A strict-correlation bound on the ground state of three electrons hopping on 5 sites of a square lattice

A finite lattice model has three spin-polarized electrons, at most one per site. The sites are A (2,0), B (2,1), C (0,2), D (1,2), E (2,2):

      A
      B
  C D E

The Coulomb pair energy 60/r is rounded to w = 60, 42, 30, 27, 21 at squared distances r² = 1, 2, 4, 5, 8. A uniform field, adding 3 per unit of the first coordinate, gives the rounded site energies v = A 6, B 6, C 0, D 3, E 6. With n_i counting the particles on site i, the Hamiltonian is Ĥ = T + Σ v_i n_i + W, where W is the total repulsion and T hops with amplitude −t = −15 along the bonds AB, BE, CD, DE. E₀ is its lowest eigenvalue.

Bounds are rounded outwards (lower ones down, upper ones up). Gaps come from the printed numbers.

The pair energies are
   B  C  D  E
A 60 21 27 30
B    27 42 60
C       60 30
D          60

Upper bounds. Without hopping, the best configuration (list of occupied sites) is ACE, with repulsion 21 + 30 + 30 = 81 and site energy 12, so E₀ ≤ 93. A trial vector from diagonalizing 10 states gives E₀ ≤ 72.111, with ⟨n⟩ = A 0.90, B 0.19, C 0.92, D 0.20, E 0.79. Gaps are relative to the 20.889 that hopping gains.

Lower bounds. For any potential u, Ĥ = (T + Σ (v_i + u_i) n_i) + (W − Σ u_i n_i). The first part describes free fermions, and is at least the sum of its lowest filled levels, which are rounded down here. The second is classical, and is at least its minimum over the 10 configurations.
1. Take u = 0. The filled levels sum to −21.552 − 11.182 + 3.988 = −28.746. The classical minimum is 81, at ACE. So E₀ ≥ 52.254 (gap 95%).
2. Take u = −v, which leaves bare hopping. The filled levels sum to −25.981 − 15.000 + 0.000 = −40.981. The classical minimum is 81 + 12 = 93, at ACE. So E₀ ≥ 52.019 (gap 96%).
3. Take the mean field of the trial occupations, Σ_{j≠i} w_ij ⟨n_j⟩, rounded and shifted: u = (0, 75, 0, 75, 18). The filled levels sum to −3.147 + 2.645 + 18.124 = 17.622. The classical minimum is 129 − 150 = −21, at ABD (tied with BCD). So E₀ ≥ −3.378 (gap 361%).
4. Maximize over u, which is Kohn–Sham theory with the strictly correlated functional, and round: u = (0, 27, 0, 27, 6). The filled levels sum to −9.669 − 3.009 + 7.010 = −5.668. The classical minimum is 129 − 54 = 75, at ABD (tied with ACE and BCD). So E₀ ≥ 69.332 (gap 13%).

Before u is rounded, mixtures of the free ground states and of the classical minima share one density, A 0.87, B 0.23, C 0.90, D 0.23, E 0.77 (uncertified). The determinant of the filled levels is itself a trial state, with energy at most 72.5. The gap of 2.779 has two sources: the trial vector lies 0.301 above step 4's sum of levels and 2.478 above its classical minimum. Eight of the vector's likeliest configurations are
configuration | repulsion W | Σu | W − Σu above its minimum | probability
ACE | 21 + 30 + 30 = 81 | 6 | 0 | 0.646
ACD | 21 + 27 + 60 = 108 | 27 | 6 | 0.099
ABC | 60 + 21 + 27 = 108 | 27 | 6 | 0.083
BCE | 27 + 60 + 30 = 117 | 33 | 9 | 0.072
ADE | 27 + 30 + 60 = 117 | 33 | 9 | 0.062
BCD | 27 + 42 + 60 = 129 | 54 | 0 | 0.019
ABD | 60 + 27 + 42 = 129 | 54 | 0 | 0.013
BDE | 42 + 60 + 60 = 162 | 60 | 27 | 0.0055

Changing the hopping, with u optimized anew and each gap relative to that hopping's gain:
t | E₀ ≥, with u = 0 | E₀ ≥, best u | E₀ ≤ | gap
1 | 88.3 | 92.8334 | 92.8683 | 26%
3 | 84.0 | 91.548 | 91.841 | 25%
10 | 65.7 | 80.33 | 82.22 | 18%
15 | 52.2 | 69.332 | 72.111 | 13%
30 | 11.4 | 32.33 | 36.21 | 6.8%
100 | −179.8 | −154.15 | −150.19 | 1.6%